A moment hierarchy for spins 1 on a closed ladder of 6 rungs with crossed diagonals

All 12 sites have spin s = 1. H = Σ J Sᵢ·Sⱼ over 30 bonds:
J = 3 on 1–7, 2–8, 3–9, 4–10, 5–11, 6–12
J = 1 on the path 1–2–…–12, 1–6, 1–8, 1–12, 2–7, 2–9, 3–8, 3–10, 4–9, 4–11, 5–10, 5–12, 6–11, 7–12
It has 531,441 states and 768 site symmetries. Enclose its ground-state energy E₀.

Bounds are rounded outwards (lower ones down, upper ones up). Gaps and percentages come from the printed bounds.

Luttinger–Tisza. The matrix J has det(x − J) = (x + 3)⁶(x + 1)(x − 1)²(x − 5)²(x − 7). Its lowest eigenvalue is −3 (6-fold), so J + μ ⪰ 0 for μ = 3. Then H + ½Σ μSᵢ² is a sum of squares, and E₀ ≥ −½Σ μ s(s+1) = −½(12×3×2) ≥ −36.000. With s² instead, unentangled states have ⟨H⟩ ≥ −18.000.

Or split H into solvable pieces and their symmetry images, and add up the minima. S(A) sums the spins on the sites A:
  0.5 S(1,2,7,8)² ≥ 0 [6 images]
  S₁·S₇ ≥ −1×(1 + 1) = −2; likewise S₂·S₈, S₃·S₉, S₄·S₁₀, S₅·S₁₁ and S₆·S₁₂
Pairs in several pieces get their full J: 3×1 = 3 on 1–7 (and pairs equivalent by symmetry). Subtract the squares' s(s+1) terms, 12×2 = 24. So E₀ ≥ −6×2 − 24 = −36.

From above, couple spins of sizes a and b to c (a ⊗ b → c), step by step. In a coupled state Sᵢ acts as gᵢS(A) (projection theorem), with g = 1 at first. Joining A to B adds the energy K times the product S(A)·S(B), where K = Σ J gᵢgⱼ over the bonds between them:
  S₂ with S₈, 1 ⊗ 1 → 0: product (0 − 2 − 2)/2 = −2, K = 3, energy −6.
  S₆ with S₁₂, 1 ⊗ 1 → 0: product (0 − 2 − 2)/2 = −2, K = 3, energy −6.
  S₅ with S₁₁, 1 ⊗ 1 → 0: product (0 − 2 − 2)/2 = −2, K = 3, energy −6.
  S₄ with S₁₀, 1 ⊗ 1 → 0: product (0 − 2 − 2)/2 = −2, K = 3, energy −6.
  S₃ with S₉, 1 ⊗ 1 → 0: product (0 − 2 − 2)/2 = −2, K = 3, energy −6.
  S₁ with S₇, 1 ⊗ 1 → 0: product (0 − 2 − 2)/2 = −2, K = 3, energy −6.
So E₀ ≤ −6×6 = −36, with S = 0. That meets the pieces' bound, so E₀ = −36 exactly, which tests the numerical ladder.

Matrix-product states of spin 0 keeping 1 multiplet (0.3 s) certify E₀ ≤ −35.999. From below, minimize ⟨H⟩ over moments that obey ⟨O†O⟩ ≥ 0 for O in a growing span of operators, and two commutator conditions that any ground state meets. Quadratics are Sᵢ·Sⱼ, Sᵢ×Sⱼ and the symmetric traceless tensors SᵢᵃSⱼᵇ (also with i = j). Gaps are relative to the best trial energy, −36.000:
  the identity and the 12 spins, which is Luttinger–Tisza with the best μ (4 moments, <0.1 s): E₀ ≥ −36.000, gap <0.001%
  + quadratics on the 30 bonds (33 moments, <0.1 s): E₀ ≥ −36.000, gap <0.001%
  + quadratics on 54 pairs within distance 2 (45 moments, 0.1 s): no gain at this precision
  + quadratics on all 66 pairs (46 moments, 0.1 s): no gain at this precision
  + ⟨[H, Sᵢ·Sⱼ×Sₖ]⟩ = 0 (46 moments, <0.1 s): no gain at this precision
  + ⟨[O†, [H, O]]⟩ ≥ 0 (46 moments, 0.2 s): no gain at this precision
  + Sᵢ(Sⱼ·Sₖ) and Sᵢ·Sⱼ×Sₖ on connected sites (194 moments, 0.7 s): no gain at this precision
Per site, the exact energy is −3.

Uncertified mean ⟨Sᵢ·Sⱼ⟩ in the last relaxation (trial state in brackets):
  distance 1: 0.000 (0.000) on 24 pairs like 1–2, −2.000 (−2.000) on 6 pairs like 1–7
  distance 2: 0.000 (0.000) on 24 pairs like 1–3
  distance 3: 0.000 (0.000) on 12 pairs like 1–4

With ⟨H⟩ at most the trial energy, quadratics and commutators certify that in any ground state ⟨Sᵢ·Sⱼ⟩, averaged over the 24 pairs like 1–2, is in [−0.001, 0.001], which leaves its sign open. Likewise S(S+1) ≤ 0.1, so the total spin is 0.